Lower bounds from smaller clusters, for charges (−1, +3, +2, −2, −2) of masses (10, 2, 2, 1, 1) in a plane

Five point charges move in a continuous plane, with H = Σ pᵢ²/2mᵢ + Σᵢ<ⱼ qᵢqⱼ/rᵢⱼ and ħ = 1. Particles 1 to 5 have charges −1, +3, +2, −2, −2 and masses 10, 2, 2, 1, 1. E is the bottom of the spectrum, at zero total momentum, with identical particles symmetric in space. Labels such as 12 name groups of particles. Bound E by splitting H.

Bounds are rounded outwards (lower ones down, upper ones up). Gaps, and percentages of them, come from the printed numbers.

If H is split into pieces, E is at least the sum of their ground energies. An attraction −g/r with kinetic energy νk²/2, where the momentum k is conjugate to the separation, has the ground energy −2g²/ν. An isolated pair has ν = 1/mᵢ + 1/mⱼ:
attracting pairs | g | ν | energy alone
12 | 3 | 0.6 | −30
13 | 2 | 0.6 | −40/3
24, 25 | 6 | 1.5 | −48
34, 35 | 4 | 1.5 | −64/3

Drop the repulsions (14, 15, 23, 45) and divide each particle's kinetic energy equally among its attractions. Rounded down, the pairs get ν₁₂ = ν₁₃ = 0.2166; ν₂₄ = ν₂₅ = ν₃₄ = ν₃₅ = 2/3, so E ≥ −2[9/0.2166 + 4/0.2166 + 2 × 36/(2/3) + 2 × 16/(2/3)] ≥ −432.04. Better, particle 1 gives 0.55 to 12 and 0.45 to 13; 2 gives 0.64 to 12, 0.18 to 24 and 0.18 to 25; 3 gives 0.4 to 13, 0.3 to 34 and 0.3 to 35; 4 gives 0.65 to 24 and 0.35 to 34; 5 gives 0.65 to 25 and 0.35 to 35. Then ν₁₂ = 0.375; ν₁₃ = 0.245; ν₂₄ = ν₂₅ = 0.74; ν₃₄ = ν₃₅ = 0.5, and E ≥ −2[9/0.375 + 4/0.245 + 2 × 36/0.74 + 2 × 16/0.5] ≥ −403.25.

At zero total momentum p₁ can be eliminated, and any combination Σcₙpₙ with cⱼ − cᵢ = 1 (and c₁ = 0) is conjugate to the separation of i and j. A semidefinite program picks
k₁₂ = p₂ + 0.331p₃ + 0.538p₄ + 0.538p₅, ν₁₂ = 0.413
k₁₃ = 0.256p₂ + p₃ + 0.4p₄ + 0.4p₅, ν₁₃ = 0.313
k₂₄ = −0.26p₂ + 0.105p₃ + 0.74p₄ − 0.032p₅, ν₂₄ = 1.104
k₂₅ = −0.26p₂ + 0.105p₃ − 0.032p₄ + 0.74p₅, ν₂₅ = 1.104
k₃₄ = 0.098p₂ − 0.367p₃ + 0.633p₄ − 0.017p₅, ν₃₄ = 0.802
k₃₅ = 0.098p₂ − 0.367p₃ − 0.017p₄ + 0.633p₅, ν₃₅ = 0.802
To three decimals, Σνk² is 0.598p₂² + 0.599p₃² + 1.097p₄² + 1.097p₅² + 0.198p₂·p₃ + 0.199p₂·p₄ + 0.199p₂·p₅ + 0.199p₃·p₄ + 0.199p₃·p₅ + 0.2p₄·p₅, and twice the kinetic energy is 0.6p₂² + 0.6p₃² + 1.1p₄² + 1.1p₅² + 0.2p₂·p₃ + 0.2p₂·p₄ + 0.2p₂·p₅ + 0.2p₃·p₄ + 0.2p₃·p₅ + 0.2p₄·p₅. Unrounded, the latter minus the former is positive semidefinite. So E ≥ −2[9/0.413 + 4/0.313 + 2 × 36/1.104 + 2 × 16/0.802] ≥ −279.38.

A triple can also keep part of a repulsion. Each takes a positive part of the kinetic form, which fixes its three ν (rounded here, with their shares of the isolated values; the rest of each is spent in triples that lack that pair). Its energy is at least inf (hφ)/φ for its Hamiltonian h and any φ > 0 (Barta). Here log φ is a polynomial of 255 terms in compactified distances, and Bernstein expansions verify the infimum. With optimized shares:
123: potential −0.99/r₁₂ − 1.3/r₁₃ + 1.38/r₂₃, with ν₁₂ = 0.1637 (27%), ν₁₃ = 0.2538 (42%), ν₂₃ = 0.0705 (7.1%). Its pair 13 alone would have −13.32, and the triple is above −13.549.
124 (and likewise 125): potential −1.005/r₁₂ − 1.62/r₂₄ + 1.48/r₁₄, with ν₁₂ = 0.1741 (29%), ν₂₄ = 0.3679 (25%), ν₁₄ = 0.0865 (7.9%). Its pair 24 alone would have −14.27, and the triple is above −14.485.
245: potential −2.34/r₂₄ − 2.34/r₂₅ + 3/r₄₅, with ν₂₄ = 0.4798 (32%), ν₂₅ = 0.4798 (32%), ν₄₅ = 0.2276 (11%). Its pair 24 alone would have −22.82, and the triple is above −23.217.
134 (and likewise 135): potential −0.35/r₁₃ − 0.6/r₃₄ + 0.52/r₁₄, with ν₁₃ = 0.07952 (13%), ν₃₄ = 0.17100 (11%), ν₁₄ = 0.02751 (2.5%). Its pair 34 alone would have −4.211, and the triple is above −4.277.
345: potential −0.8/r₃₄ − 0.8/r₃₅ + 1/r₄₅, with ν₃₄ = 0.2099 (14%), ν₃₅ = 0.2099 (14%), ν₄₅ = 0.0346 (1.7%). Its pair 34 alone would have −6.098, and the triple is above −6.531.
234 (and likewise 235): potential −2.04/r₂₄ − 2.6/r₃₄ + 2.31/r₂₃, with ν₂₄ = 0.5571 (37%), ν₃₄ = 0.7870 (52%), ν₂₃ = 0.0679 (6.8%). Its pair 34 alone would have −17.18, and the triple is above −22.270, by a smaller φ of 71 terms.
So E ≥ −13.549 − 2 × 14.485 − 23.217 − 2 × 4.277 − 6.531 − 2 × 22.270 ≥ −125.37.

From above, 300 correlated Gaussians give E ≤ −91.94, in ball arithmetic. Relative to that energy:
pieces | E ≥ | gap | seconds
pairs, equal shares | −432.04 | 370% | –
pairs, tuned shares | −403.25 | 339% | –
pairs, mixed momenta | −279.38 | 204% | 0.04
triples | −125.37 | 36% | 340
Thus −125.37 ≤ E ≤ −91.94, from the row for triples. Triples close 82% of the gap that pairs leave.

The rest is uncertified. The triples' own trial energies add up to −120.24, so up to about 15% of their gap comes from bounding them, and the rest from the splitting. With the repulsions dropped, the best triples would give about −266. In the Gaussian state the repulsion is 31.5 (14, 15), 37.9 (23) and 25.2 (45), or 50% of the pairs' gap of 187.44. Each triple's mean in that state exceeds its bound. The last column is the loss, relative to |E|, of the best splitting without that triple and its copies.
triple | mean | excess, over all copies | loss without it
123 | −10.923 | 2.626 | 3.7%
124 (×2) | −11.178 | 6.614 | 15%
245 | −17.805 | 5.412 | 11%
134 (×2) | −1.894 | 4.766 | 2.4%
345 | −3.303 | 3.228 | 0.91%
234 (×2) | −16.884 | 10.772 | 38%

The relaxations' optimal ⟨1/r⟩, beside the Gaussian state's:
pairs | coupling | pairs' optimum | triples' optimum | Gaussians
12 | −3 | 29.1 | 16 | 15.3
13 | −2 | 25.6 | 14 | 9.70
14, 15 | +2 | dropped | 5.5 | 7.87
23 | +6 | dropped | 5.4 | 6.31
24, 25 | −6 | 21.7 | 12 | 11.9
34, 35 | −4 | 20.0 | 11 | 8.74
45 | +4 | dropped | 4.2 | 6.30